3-state Potts model on the ruby lattice, with J₁, J₂, J₃ and J₅

The infinite ruby lattice has sites (−1,−1), (2,−1), (1,1), (3,1), (−1,2), (1,3), repeated with periods (5,0) and (0,5), with metric R² = x² + xy + y². Each site has one of 3 colours s, and H = Σ J δ(sᵢ, sⱼ), counting each pair once, with couplings labelled by symmetry class.

class | R² | example | pairs per site
1 | 3 | (2,−1) to (1,1) | 1
2 | 4 | (1,1) to (3,1) | 1
3 | 7 | (4,−1) to (1,1) | 1
5 | 12 | (−1,−1) to (1,1) | 1/2

Bound the ground-state energy per site, E₀, for (J₁, J₂, J₃, J₅) = (−5, 4, −2, 1), (−5, −4, 1, 1), (3, −1, −2, 1) and (4, −3, −2, −1).

With spatial averages P = ⟨δ(sᵢ, sⱼ)⟩, the energy per site is E = J₁P₁ + J₂P₂ + J₃P₃ + (1/2)J₅P₅. An inequality that holds in every state of a small cluster can be averaged over all the cluster's symmetry images. That makes it a linear constraint on these moments in any configuration, periodic or not. Below, a, b, c, … are the values on a cluster's sites, in order, and brackets give the classes of their pairs. Each step adds a constraint that the last optimum violates, and minimizes E again. The steps were picked from a wider search, with the final certificate known.

For (−5, 4, −2, 1), E = −5P₁ + 4P₂ − 2P₃ + (1/2)P₅. Term by term, E ≥ −7 at the moments (P₁, P₂, P₃, P₅) = (1, 0, 1, 0).
On the right triangle a (2,−1), b (1,1), c (3,1) [ab in class 1; bc in 2; ac in 3], weights −1, 1, 1 give ⟨Σ N²⟩ = 3 − 2P₁ + 2P₂ − 2P₃ ≥ 1, or L₁ = 1 − P₁ + P₂ − P₃ ≥ 0. Here N is the total weight of the sites of one colour, and 3 integers with a given sum have the least Σ N² when as equal as possible. It was −1 at the last optimum; now linear programming gives E ≥ −5 at (1, 0, 0, 0).
On the 4-site cluster a (2,−1), b (1,1), c (−1,2), d (−2,1) [ab, bc, cd in 1; da in 5], one of a = b, b = c, c = d, d ≠ a must fail. Their failure rates obey 3(1 − P₁) + (P₅) ≥ 1, or L₂ = 2 − 3P₁ + P₅ ≥ 0. It was −1; now E ≥ −9/2 at (1, 0, 0, 1).
The certificate is E + 9/2 = 2L₁ + (1/2)L₂ + (3/2)(1 − P₁) + 2P₂, in which no term is negative. From above, a search of periodic cells suggests colour 1 where x − y ≡ 0 mod 3; colour 2 for 2; otherwise colour 3 (18-site cell). Per cell 18 of 18, 0 of 18, 0 of 18 and 9 of 9 pairs are alike, which matches the optimum, so E₀ = −9/2.
Relative to the ordering energy (a uniformly random configuration’s energy minus this one’s), −5/6 + 9/2 = 11/3, the gap went 68%, 14%, 0, and dropping one constraint reopens it to 55% (L₁) or 14% (L₂). For general couplings the multipliers are −J₃ on L₁, J₅/2 on L₂, (2J₃ − 2J₁ − 3J₅)/2 on (1 − P₁) and J₂ + J₃ on P₂. Varying J₅ alone, the proof holds for 0 ≤ J₅ ≤ 2.

For (−5, −4, 1, 1), E = −5P₁ − 4P₂ + P₃ + (1/2)P₅. With L₁ and L₂, E ≥ −17/2 at (1, 1, 0, 1).
On the sites of L₁, weights 1, −1, 1 give ⟨Σ N²⟩ = 3 − 2P₁ − 2P₂ + 2P₃ ≥ 1, or L₃ = 1 − P₁ − P₂ + P₃ ≥ 0. It was −1; now E ≥ −15/2 at (1, 1, 1, 1).
The certificate is E + 15/2 = (1/2)L₂ + L₃ + (5/2)(1 − P₁) + 3(1 − P₂). Take colour 1 everywhere. Per cell 6 of 6, 6 of 6, 6 of 6 and 3 of 3 pairs are alike, which matches the optimum, so E₀ = −15/2.
Relative to the ordering energy, −5/2 + 15/2 = 5, the gap went 20%, 0, and dropping one constraint reopens it to 10% (L₂) or 20% (L₃). As P₃ = 1 + L₃ − (1 − P₁) − (1 − P₂), and P₃ ≤ 1 always, any configuration within ε of E₀ has 1 − (2/5)ε ≤ P₃ ≤ 1.

For (3, −1, −2, 1), E = 3P₁ − P₂ − 2P₃ + (1/2)P₅. With L₁ to L₃, E ≥ −3 at (0, 1, 1, 0).
On the sites of L₁, weights 1, 1, −1 give ⟨Σ N²⟩ = 3 + 2P₁ − 2P₂ − 2P₃ ≥ 1, or L₄ = 1 + P₁ − P₂ − P₃ ≥ 0. It was −1; now E ≥ −2 at (0, 0, 1, 0).
On a (1,−2), b (−1,−1), c (2,−1), d (−2,1), e (1,1), f (3,1), g (−1,2), k (1,3), with [ab] for δ(a, b), add these lines, whose means follow the arrows:
  2([ab] + [ac] + [bd] + [ce] + [dg] + [eg]) → 12P₁
  6[fk] → 6P₂
  −6([cf] + [gk]) → −12P₃
  2([ag] + [be] + [cd]) → 6P₅
  [ad] + [ae] + [bc] + [bg] + [de] − 5[cg] → 0, in a further class 4, with R² = 9
Over 3⁸ states the least sum is −8, so L₅ = 4 + 6P₁ + 3P₂ − 6P₃ + 3P₅ ≥ 0. It was −2; now E ≥ −16/9 at (0, 2/9, 7/9, 0).
The certificate is E + 16/9 = (4/3)L₄ + (1/9)L₅ + P₁ + (1/6)P₅. Take colour 1 at (−1,−3), (4,−3), (1,−2), (−3,−1), (4,−1), (7,−1), (−2,1), (1,1), (8,1), (4,2), (1,3), (6,3), (−3,4), (−2,6); colour 2 at (1,−7), (−2,−4), (1,−4), (−4,−2), (−1,−1), (−7,1), (−4,1), (6,1), (9,2), (−6,4), (4,4), (7,4), (1,6), (4,7), (−1,9), (2,9); otherwise colour 3, with periods (10,−10), (5,15) (48-site cell). Per cell 0 of 48, 12 of 48, 36 of 48 and 0 of 24 pairs are alike, and the moments are (0, 1/4, 3/4, 0), so −16/9 ≤ E₀ ≤ −7/4. The gap, (1/9)·(1/4) = 1/36, comes from L₅ = 1/4. The search did not close it.
Relative to the ordering energy, 1/6 + 7/4 = 23/12, the gap went 65%, 13%, 1.4%, and dropping one constraint widens it to 65% (L₄) or 13% (L₅). The simpler choice of colour 1 where y ≡ 1, 4, 7, 8 mod 10; otherwise colour 2 (12-site cell) has moments (0, 1/3, 2/3, 0), so the certificate's nonzero term is L₅ = 1, and it lies (1/9)·1 = 1/9 above the lower bound.

For (4, −3, −2, −1), E = 4P₁ − 3P₂ − 2P₃ − (1/2)P₅. With L₁ to L₅, E ≥ −7/2 at (0, 1, 0, 1).
On (2,−1), (−2,1), (1,1) [ac in 1; bc in 4; ab in 5], weights 1, −1, 1 give ⟨Σ N²⟩ = 3 + 2P₁ − 2P₅ − 2P₄ ≥ 1, or 1 + P₁ − P₅ − P₄ ≥ 0. On (1,1), (3,1), (−1,2) [ac in 1; ab in 2; bc in a further class 6, with R² = 13], weights 1, −1, 1 give ⟨Σ N²⟩ = 3 + 2P₁ − 2P₂ − 2P₆ ≥ 1, or 1 + P₁ − P₂ − P₆ ≥ 0. On a (1,−2), b (2,−1), c (1,1), d (3,1) [ab, bc in 1; cd in 2; bd in 3; ac in 4; ad in a further class 7, with R² = 19], weights 1, 1, 1, −1 give ⟨Σ N²⟩ = 4 + 4P₁ − 2P₂ − 2P₃ + 2P₄ − 2P₇ ≥ 1+1, or 1 + 2P₁ − P₂ − P₃ + P₄ − P₇ ≥ 0. On a (4,−1), b (1,1), c (−1,2), d (2,4) [bc in 1; ab in 3; bd in 6; ac, ad, cd in 7], unit weights give ⟨Σ N²⟩ = 4 + 2P₁ + 2P₃ + 2P₆ + 6P₇ ≥ 4+1+1, or −1 + P₁ + P₃ + P₆ + 3P₇ ≥ 0. Adding these four with weights 3, 1, 3 and 1 cancels P₄, P₆ and P₇ and leaves L₆ = 6 + 11P₁ − 4P₂ − 2P₃ − 3P₅ ≥ 0. It was −1; now E ≥ −10/3 at (0, 1, 0, 2/3).
The certificate is E + 10/3 = (5/3)L₄ + (1/6)L₆ + (1/2)P₁ + (2/3)(1 − P₂). Take colour 1 at (−6,−6), (−3,−6), (−1,−6), (7,−6), (1,−4), (3,−4), (−6,−3), (1,−2), (−6,−1), (7,−1), (−4,1), (−2,1), (1,1), (3,1), (−4,3), (1,3), (−6,7), (−1,7); colour 2 at (−1,−3), (4,−3), (−3,−1), (−1,−1), (2,−1), (4,−1), (6,1), (8,1), (−1,2), (6,3), (−3,4), (−1,4), (1,6), (3,6), (6,6), (8,6), (1,8), (6,8); otherwise colour 3, with periods (15,0), (0,15) (54-site cell). Per cell 0 of 54, 54 of 54, 0 of 54 and 18 of 27 pairs are alike, which matches the optimum, so E₀ = −10/3.
Relative to the ordering energy, −1/2 + 10/3 = 17/6, the gap went 5.9%, 0, and dropping one constraint reopens it to 59% (L₄) or 5.9% (L₆). For general couplings the multipliers are (J₅ − 3J₃)/3 on L₄, −J₅/6 on L₆, (2J₁ + 2J₃ + 3J₅)/2 on P₁ and (3J₃ + J₅ − 3J₂)/3 on (1 − P₂). Varying J₂ alone, the proof holds for J₂ ≤ −7/3.

The searches whose results were kept took 0.2 s.